Finite-size gap criteria for a 4-state chain with a matrix-product ground state

On an infinite chain with the states |0⟩, |1⟩, |2⟩, |3⟩, Ω has amplitudes ⋯A(s₁)A(s₂)⋯, where
A(0) = [[2,−2], [0,0]]
A(1) = [[1,−1], [1,1]]
A(2) = [[2,2], [0,−1]]
A(3) = [[1,0], [−2,0]]
In H = Σhᵢ, each h projects 2 adjacent sites on the kernel of their density matrix in Ω. Bound the bulk gap Δ.

All bounds are rounded outwards (lower ones down, upper ones up). The percentage width comes from the printed bounds, as does the percentage after “at least”, which is rounded down.

The entries of A(s₁)A(s₂) give the 2-site states that occur in Ω:
(1,1): 4|00⟩ + 4|02⟩ + 6|03⟩ + 2|10⟩ + 2|12⟩ + 3|13⟩ + 4|20⟩ + 4|21⟩ + 4|22⟩ − 2|23⟩ + 2|30⟩ + |31⟩ + 2|32⟩ + |33⟩
(1,2): −4|00⟩ − 4|01⟩ + 6|02⟩ − 2|10⟩ − 2|11⟩ + 3|12⟩ − 4|20⟩ + 2|22⟩ − 2|30⟩ − |31⟩ + 2|32⟩
(2,1): 2|10⟩ + 2|11⟩ + 2|12⟩ − |13⟩ − |21⟩ + 2|23⟩ − 4|30⟩ − 2|31⟩ − 4|32⟩ − 2|33⟩
(2,2): −2|10⟩ + |12⟩ − |21⟩ + |22⟩ + 4|30⟩ + 2|31⟩ − 4|32⟩
They span 4 of 16 dimensions. Products of length 1 span all 2×2 matrices and 2 sites have exactly 4 zero-energy states. So on any longer stretch those differ only by their end indices, and Ω is the infinite chain's only one. The range of h is the orthogonal complement, spanned by these vectors:
|00⟩ − |20⟩
|01⟩ + |02⟩ − |03⟩ + |11⟩ − |23⟩
|30⟩ − 2|31⟩
|00⟩ − |10⟩ + |12⟩ − |22⟩ − |31⟩ + |33⟩
|01⟩ + |02⟩ − |03⟩ − |11⟩ + |20⟩ + |23⟩
|03⟩ − |10⟩ − |13⟩ + |21⟩ − |22⟩ − |33⟩
|03⟩ − |11⟩ + |13⟩ − |21⟩ − |22⟩ − |33⟩
|00⟩ − |01⟩ − 2|13⟩ − |23⟩
|00⟩ + |12⟩ − |13⟩ − |21⟩ + |23⟩ + |31⟩ + |32⟩
|01⟩ + |02⟩ + |03⟩ − |13⟩ − |21⟩ − |22⟩ + |33⟩
|10⟩ − |11⟩ + |12⟩ − |22⟩ + |23⟩ + |31⟩ + |33⟩
|01⟩ − |02⟩ + |12⟩ − |20⟩ + |22⟩ − |23⟩ − |31⟩ + |33⟩

H² is H plus anticommutators, and only those of overlapping terms can be negative. Projectors obey {h₁,h₂} ≥ −c(h₁ + h₂), where c² is the largest eigenvalue x < 1 of h₁h₂. Its distinct blocks with such an x above 0:
On the 64 states connected to |000⟩ h₁ and h₂ have ranks 48 and 48; x = 0.0899
So c ≤ 0.3: H² ≥ (1 − 2c)H gives Δ ≥ 2/5.

Finite-size criteria. Let εₘ be the least nonzero level of m consecutive terms. Here ε₄ ≥ 0.6249, so for weights wⱼ the translates of (Σwⱼhⱼ)² sum to at least ε₄(Σwⱼ)²H/4, by Cauchy–Schwarz. That sum counts the products of terms n apart with weight qₙ = Σwⱼwⱼ₊ₙ. Compared with q₁H², it lacks only products of commuting terms, which are ≥ 0, and h² = h bounds its excess.
Knabe's flat weights: w = (1, 1, 1, 1), q = (4, 3, 2, 1), so 3H² + H ≥ (4²/4)·0.6249H, and Δ ≥ 0.499.
Gosset and Mozgunov's j(m + 1 − j): w = (2, 3, 3, 2), q = (26, 21, 12, 4), so 21H² + 5H ≥ (10²/4)·0.6249H, and Δ ≥ 0.505.

The transfer map E(X) = ΣA(s)XA(s)ᵀ is [[10,−1,−1,9], [−1,−1,−1,−3], [−1,−1,−1,−3], [5,1,1,2]] on X₁₁,X₁₂,X₂₁,X₂₂. From x(x³ − 10x² − 45x − 118) = 0 its top eigenvalue is λ = 13.86, with left eigenvector L = [[1,−0.01474], [−0.01474,0.7663]] and right R = [[1,−0.1384], [−0.1384,0.3982]]. The next in modulus is 2.92e^(±0.73πi), so the correlation length is 0.642.

One site has density matrix [[0.369,0.184,0.132,0.129], [0.184,0.139,0.0531,−0.00889], [0.132,0.0531,0.265,0.0860], [0.129,−0.00889,0.0860,0.227]]. A single mode Σₓe^(ikx)(Oₓ − ⟨O⟩)Ω is orthogonal to Ω, so Δ is at most its energy f/S, where f and S are the Fourier sums over all x of ⟨O₀†HOₓ⟩ and of the connected Cₓ = ⟨O₀†Oₓ⟩. Cₓ and S come from unrounded values. The 9 best distinct bounds from the |s⟩⟨t|, with k the best multiple of π/2 or π/3 for each O:
O | ⟨O⟩ | C₀, C₁, C₂ | f | k | S | Δ ≤
|0⟩⟨0| | 0.369 | 0.233, −0.0298, −0.00563 | 0.302 − 0.0269 cos k | 2π/3 | 0.275 | 1.15
|0⟩⟨2| | 0.132 | 0.247, 0.00385, −0.00616 | 0.332 + 0.0114 cos k | π/2 | 0.260 | 1.28
|2⟩⟨0| | 0.132 | 0.352, 0.00385, −0.00616 | 0.430 + 0.0505 cos k | 2π/3 | 0.356 | 1.14
|2⟩⟨1| | 0.0531 | 0.136, 0.0161, −0.00484 | 0.188 + 0.0487 cos k | 2π/3 | 0.127 | 1.29
|2⟩⟨2| | 0.265 | 0.195, −0.00782, 0.00660 | 0.257 + 0.0182 cos k | π | 0.227 | 1.06
|2⟩⟨3| | 0.0860 | 0.220, −0.0427, 0.00577 | 0.305 − 0.0692 cos k | π | 0.318 | 1.18
|3⟩⟨1| | −0.00889 | 0.139, 0.0209, −0.00370 | 0.187 + 0.0597 cos k | 2π/3 | 0.123 | 1.28
|3⟩⟨2| | 0.0860 | 0.257, −0.0427, 0.00577 | 0.372 − 0.0591 cos k | π | 0.356 | 1.22
|3⟩⟨3| | 0.227 | 0.176, −0.0352, 0.00750 | 0.21295 − 0.037933 cos k | π | 0.26162 | 0.959
Optimizing a plane wave of one tensor B that replaces the A's on 1, 2, 3, 4 sites (12, 48, 192, 768 parameters, 5 s) gives Δ ≤ 0.5730, 0.5702, 0.5702, 0.5702 at k = 35π/48.

The lower bounds from each length follow. A semidefinite program also finds a γ for which H² − γH splits into positive m-term pieces and positive distant products, so Δ ≥ γ.
m | largest matrix | εₘ ≥ | Knabe | Gosset–Mozgunov | unknowns in the program | γ | seconds
2 | 64 | 0.7000 | 2/5 | 2/5 | 78 | 0.525 | 0.07
3 | 256 | 0.6524 | 0.4786 | 0.489 | 1830 | 0.5676 | 5
4 | 1024 | 0.6249 | 0.499 | 0.505 | – | not run | 1

So 0.5676 ≤ Δ ≤ 0.5702, a width of 0.46% of the upper bound. The level ε₄ exceeds Δ by at least 9.5%.

Multiplying A(0) by t and rebuilding h gives these brackets, from γ on 3 terms and B on 3 sites:
t | correlation length | Δ
1/3 | 0.842 | 0.327 to 0.334
1/2 | 0.661 | 0.419 to 0.422
1 | 0.642 | 0.567 to 0.571
2 | 0.552 | 0.494 to 0.495
3 | 0.447 | 0.449 to 0.450
So t = 1 has a larger gap than t = 3, despite its longer correlation length.